A metal ion with 10 nuclei, in a field

An electron spin 1/2 has H = 200 Sᶻ + Σ A S·I (model values, MHz) with 1 × ⁵¹V (I = 7/2, A = 50), 1 × ³¹P (I = 1/2, A = 6), 6 × ¹H (I = 1/2, A = 2) and 2 × ¹H (I = 1/2, A = −15). Bound the lowest energy E at M = Sᶻ + Σ Iᶻ = −7/2, −1/2 and 5/2.

Bounds are rounded outwards (lower ones down, upper ones up), and the pieces' minima and the coefficients in Hψ/ψ are rounded down. Gains and percentages come from the printed bounds.

A star of bonds has no sign problem, so by Perron–Frobenius each group's total spin K is maximal in the lowest state, K = (7/2, 1/2, 3, 1). Give each a piece A S·K + βSᶻ − μm, with m = Sᶻ + Kᶻ. These sum to H − μM if Σβ = 200 + 3μ, and then E ≥ μM + the sum of their minima. Their lower Breit–Rabi levels are −A/4 − μm − ½√(A²(K+½)² + 2Aβm + β²), or AK/2 ± β/2 − μm in the stretched states m = ±(K+½). With μ = 0, β = (178, 15, 7, 0) gives E ≥ −189.337 − 9.578 − 6.981 − 7.500 = −213.396 at every M.

Barta's bound is E ≥ min Hψ/ψ for any ψ > 0, with the off-diagonal elements made negative. View a group as 2K qubits with n up, and take ψ = Π zⁿ. To the diagonal energy, flip-flops add −Σ|A|z(2K − n)/2 with the electron up, and −Σ|A|n/(2z) with it down.

M = −7/2. The basis state Sᶻ = −1/2, Kᶻ = (3/2, −1/2, −3, −1) gives E ≤ −(200 + 50×3/2 − 6×1/2 − 2×3 + 15×1)/2 = −140.5. With μ = −16.7 the minima are:
  A = 50, β = 200, at m = 0: −12.5 − ½√(200² + 200²) ≥ −153.922
  A = 6, β = −13, at m = −1 (stretched): 1.5 + 6.5 − 16.7 ≥ −8.700
  A = 2, β = −10.1, at m = −7/2 (stretched): 3 + 5.05 − 58.45 ≥ −50.400
  A = −15, β = −27, at m = −3/2 (stretched): −7.5 + 13.5 − 25.05 ≥ −19.050
So E ≥ −153.922 − 8.700 − 50.400 − 19.050 + 58.45 = −173.622. With z = (1.35, 0.0739, 0.0235, 1), Hψ/ψ is at least:
  electron up, Σn = 4: −236.113 + 58.75n₁ + 3.221n₂ + 1.023n₃, least at (0, 0, 2, 2): −234.067
  electron down, Σn = 5: −15.5 − 43.519n₁ − 43.596n₂ − 43.554n₃, least at (0, 1, 4, 0): −233.312
So E ≥ −234.067 by Barta. Diagonalizing 48 states certifies [−173.527, −173.526], with ⟨Kᶻ⟩ ≈ (1.37, −0.50, −3.00, −0.98).

M = −1/2. The basis state Sᶻ = −1/2, Kᶻ = (7/2, 1/2, −3, −1) gives E ≤ −(200 + 50×7/2 + 6×1/2 − 2×3 + 15×1)/2 = −193.5. With μ = −3.6 the minima are:
  A = 50, β = 178.2, at m = 3: −12.5 + 10.8 − ½√(200² + 53460 + 178.2²) ≥ −178.629
  A = 6, β = 14, at m = 0: −1.5 − ½√(6² + 14²) ≥ −9.116
  A = 2, β = 5, at m = −7/2 (stretched): 3 − 2.5 − 12.6 ≥ −12.100
  A = −15, β = −8, at m = −3/2 (stretched): −7.5 + 4 − 5.4 ≥ −8.900
So E ≥ −178.629 − 9.116 − 12.100 − 8.900 + 1.8 = −206.945. With z = (1.7, 1.7, 0.26, 1), Hψ/ψ is at least:
  electron up, Σn = 7: −303.66 + 67.5n₁ + 8.1n₂ + 1.26n₃, least at (0, 0, 5, 2): −297.36
  electron down, Σn = 8: −15.5 − 39.706n₁ − 4.765n₂ − 4.847n₃, least at (7, 0, 1, 0): −298.289
So E ≥ −298.289 by Barta. Diagonalizing 78 states certifies [−205.4004, −205.4003], with ⟨Kᶻ⟩ ≈ (3.46, 0.50, −3.00, −0.99).

M = 5/2. The basis state Sᶻ = −1/2, Kᶻ = (7/2, 1/2, 0, −1) gives E ≤ −(200 + 50×7/2 + 6×1/2 + 15×1)/2 = −196.5. With μ = −1 the minima are:
  A = 50, β = 167.6, at m = 3: −12.5 + 3 − ½√(200² + 50280 + 167.6²) ≥ −181.525
  A = 6, β = 14.4, at m = 0: −1.5 − ½√(6² + 14.4²) ≥ −9.300
  A = 2, β = 17.8, at m = −1/2: −0.5 − 0.5 − ½√(7² − 35.6 + 17.8²) ≥ −10.087
  A = −15, β = −2.8, at m = −1/2: 3.75 − 0.5 − ½√(22.5² − 42 + 2.8²) ≥ −7.614
So E ≥ −181.525 − 9.300 − 10.087 − 7.614 − 2.5 = −211.026. With z = (2.1, 25, 76, 1), Hψ/ψ is at least:
  electron up, Σn = 10: −898 + 77.5n₁ + 78n₂ + 77n₃, least at (2, 0, 6, 2): −281
  electron down, Σn = 11: −15.5 − 36.905n₁ − 3.12n₂ − 1.014n₃, least at (7, 1, 3, 0): −279.997
So E ≥ −281 by Barta. Diagonalizing 60 states certifies [−208.2586, −208.2585], with ⟨Kᶻ⟩ ≈ (3.46, 0.50, 0.002, −0.99).

Each bound's distance from the upper end of E's enclosure, relative to that end's gain below the basis state. The last two bounds optimize a log ψ that is quadratic in the n's:
M | gain | pieces | Barta | quadratic, lower | quadratic, upper
−7/2 | 33.026 | 0.29% | 183% | −173.527 (<0.01%) | −173.526 (<0.01%)
−1/2 | 11.9003 | 13% | 781% | −206.41 (8.5%) | −205.3999 (<0.01%)
5/2 | 11.7585 | 24% | 619% | −209.76 (13%) | −208.2576 (<0.01%)